Casimir bounds for Fe₈ as a sawtooth ring of 4 triangles

All 8 sites are Fe³⁺ (s = 5/2). H = Σ J Sᵢ·Sⱼ over 12 bonds (model values, cm⁻¹):
J = 10 on 1–2, 1–3, 1–7, 1–8, 2–3, 3–4, 3–5, 4–5, 5–6, 5–7, 6–7, 7–8
Bound E₀, the lowest of its 1,679,616 energies, by splitting H into solvable pieces.

Bounds are rounded outwards (lower ones down, upper ones up). Gaps, the slack and its shares come from the printed numbers.

If H is a sum of pieces, E₀ is at least the sum of their lowest eigenvalues. S(A) sums the spins on the sites A, so S(A)² = Σ s(s+1) + 2Σ Sᵢ·Sⱼ. Two such spins of sizes a and b, coupled to c (written a ⊗ b → c), have S(A)·S(B) = [c(c+1) − a(a+1) − b(b+1)]/2. Images are under the 8 symmetries generated by (2 8)(3 7)(4 6) and (1 3)(4 8)(5 7).

Minimizing each bond, E₀ ≥ −12×10×(5/2)×(5/2 + 1) = −1050. That would need S₁·S(2,3,7,8) = −4×8.75 = −35, below its minimum −27.5.

A star is a site with some of its neighbours. A linear program shares the couplings among stars:
  5 S₁·S(2,3,8) ≥ −5×(5/2)×(15/2 + 1) = −106.25 [8 images]
Pairs in several pieces get their full J: 2×5 = 10 on 1–2, 1–3 (and pairs equivalent by symmetry). So E₀ ≥ −8×106.25 = −850. No weights do better: ⟨Sᵢ·Sⱼ⟩ = −7.5 on 1–2, 1–8, 2–3, 3–4, 4–5, 5–6, 6–7, 7–8; −6.25 on 1–3, 1–7, 3–5, 5–7 obeys all such inequalities at this energy. But it makes S(1,2,3)² = 26.25 + 2×(−2×7.5 − 6.25) = −16.25, below its minimum 0.75.

Adding triangles:
  5 S(1,2,3)² ≥ 5×(1/2)×(3/2) = 3.75; likewise S(1,7,8)², S(3,4,5)² and S(5,6,7)²
Subtract the squares' s(s+1) terms, 60×8.75 = 525. So E₀ ≥ 4×3.75 − 525 = −510. Bicliques such as S(1,5)·S(3,7) gain nothing.

S(A)², S(B)² and S(A)·S(B) commute, so mixed pieces are solvable too, bonded or not:
  0.3 S(1,3,5,7)·S(2,4,6,8) + 0.2 S(1,3,5,7)² + 0.1 S(2,4,6,8)² is least at 8 ⊗ 10 → 2: 0.3×(−88) + 0.2×72 + 0.1×110 = −1
  −1.8 S(1,2,3)·S(5,6,7) + 0.9 S(1,2,3)² + 0.9 S(5,6,7)² is least at 1/2 ⊗ 1/2 → 1: −1.8×0.25 + 0.9×0.75 + 0.9×0.75 = 0.9 [2 images]
  4.4 S₁·S(2,3,7,8) + 1.1 S(2,3,7,8)² is least at 5/2 ⊗ 5 → 5/2: 4.4×(−15) + 1.1×30 = −33 [4 images]
  −0.9 S₂·S(4,5,7,8) + 0.4 S(4,5,7,8)² is least at 5/2 ⊗ 2 → 9/2: −0.9×5 + 0.4×6 = −2.1 [4 images]
  −0.6 S(1,2)·S(4,5) + 0.25 S(1,2)² + 0.25 S(4,5)² is least at 5 ⊗ 5 → 10: −0.6×25 + 0.25×30 + 0.25×30 = 0 [4 images]
Pairs in several pieces get their full J: 4.4 + 2.2 + 1.8 + 0.8 + 0.5 + 0.3 = 10 on 1–2; 2×4.4 + 1.8 + 0.8 + 0.4 − 1.8 = 10 on 1–3; 2.2 + 0.8 + 0.3 − 0.6 − 0.9 − 1.8 = 0 on 1–4; 2×2.2 + 0.4 − 2×0.6 − 2×1.8 = 0 on 1–5; 2.2 + 0.2 − 0.6 − 2×0.9 = 0 on 2–4; 2×0.8 + 0.2 − 1.8 = 0 on 2–6 (and pairs equivalent by symmetry). Subtract the squares' s(s+1) terms, 40×8.75 = 350. So E₀ ≥ −1 + 2×0.9 − 4×33 − 4×2.1 − 350 = −489.6.

Any state's mean energy bounds E₀ from above. A collinear state with 3, 7 down frustrates 1–2, 1–8, 4–5, 5–6 and gives −8×62.5 + 4×62.5 = −250. In a coupled state Sᵢ acts as gᵢS(A) (projection theorem), with g = 1 at first. Joining A to B adds the energy K times the product S(A)·S(B), where K = Σ J gᵢgⱼ over the bonds between them:
  Align S(1,4,6) to 15/2: g = 1/3.
  Align S(2,5,8) to 15/2: g = 1/3.
  Align S(3,7) to 5: g = 1/2.
  S(1,4,6) with S(2,5,8), 15/2 ⊗ 15/2 → 7: product (56 − 63.75 − 63.75)/2 = −35.75, K = 4×10×(1/3)×(1/3) = 40/9, energy −1430/9; g scales by 1/2 and 1/2.
  S(1,2,4,5,6,8) with S(3,7), 7 ⊗ 5 → 2: product (6 − 56 − 30)/2 = −40, K = 8×10×(1/6)×(1/2) = 20/3, energy −800/3.
So E₀ ≤ −1430/9 − 800/3 = −3830/9, with S = 2.

method | certified E₀ | relative gap to −452.84
12 bonds | ≥ −1050.00 | 132%
+ 48 stars | ≥ −850.00 | 88%
+ 4 triangles | ≥ −510.00 | 13%
+ 1 biclique | ≥ −510.00 | 13%
15 pieces as above | ≥ −489.60 | 8.1%
best mixed pieces found (0.1 s) | ≥ −488.52 | 7.9%
SDP, ⟨O†O⟩ ≥ 0 for O linear in the spins (6 moments, <0.1 s) | ≥ −525.01 | 16%
SDP, O quadratic (71 moments, <0.1 s) | ≥ −473.49 | 4.6%
collinear | ≤ −250.00 | 45%
coupled | ≤ −425.55 | 6.0%
matrix-product state (80 multiplets kept, S = 2, 3 s) | ≤ −452.84 | 0

Uncertified ⟨Sᵢ·Sⱼ⟩, averaged over images, in the matrix-product state (coupled state in brackets): −4.32 (−3.65) on 1–2, −2.69 (−3.33) on 1–3. The last split's slack, −452.84 + 489.6 = 36.76, divides among its pieces by how far their means in that state (from unrounded correlations) exceed their minima:
piece | mean | minimum | share with images
−1.8 S(1,2,3)·S(5,6,7) + 0.9 S(1,2,3)² + 0.9 S(5,6,7)² | 8.0 | 0.9 | 39%
4.4 S₁·S(2,3,7,8) + 1.1 S(2,3,7,8)² | −30.4 | −33 | 28%
−0.9 S₂·S(4,5,7,8) + 0.4 S(4,5,7,8)² | −0.55 | −2.1 | 17%
−0.6 S(1,2)·S(4,5) + 0.25 S(1,2)² + 0.25 S(4,5)² | 1.23 | 0 | 13%
0.3 S(1,3,5,7)·S(2,4,6,8) + 0.2 S(1,3,5,7)² + 0.1 S(2,4,6,8)² | 0.02 | −1 | 3%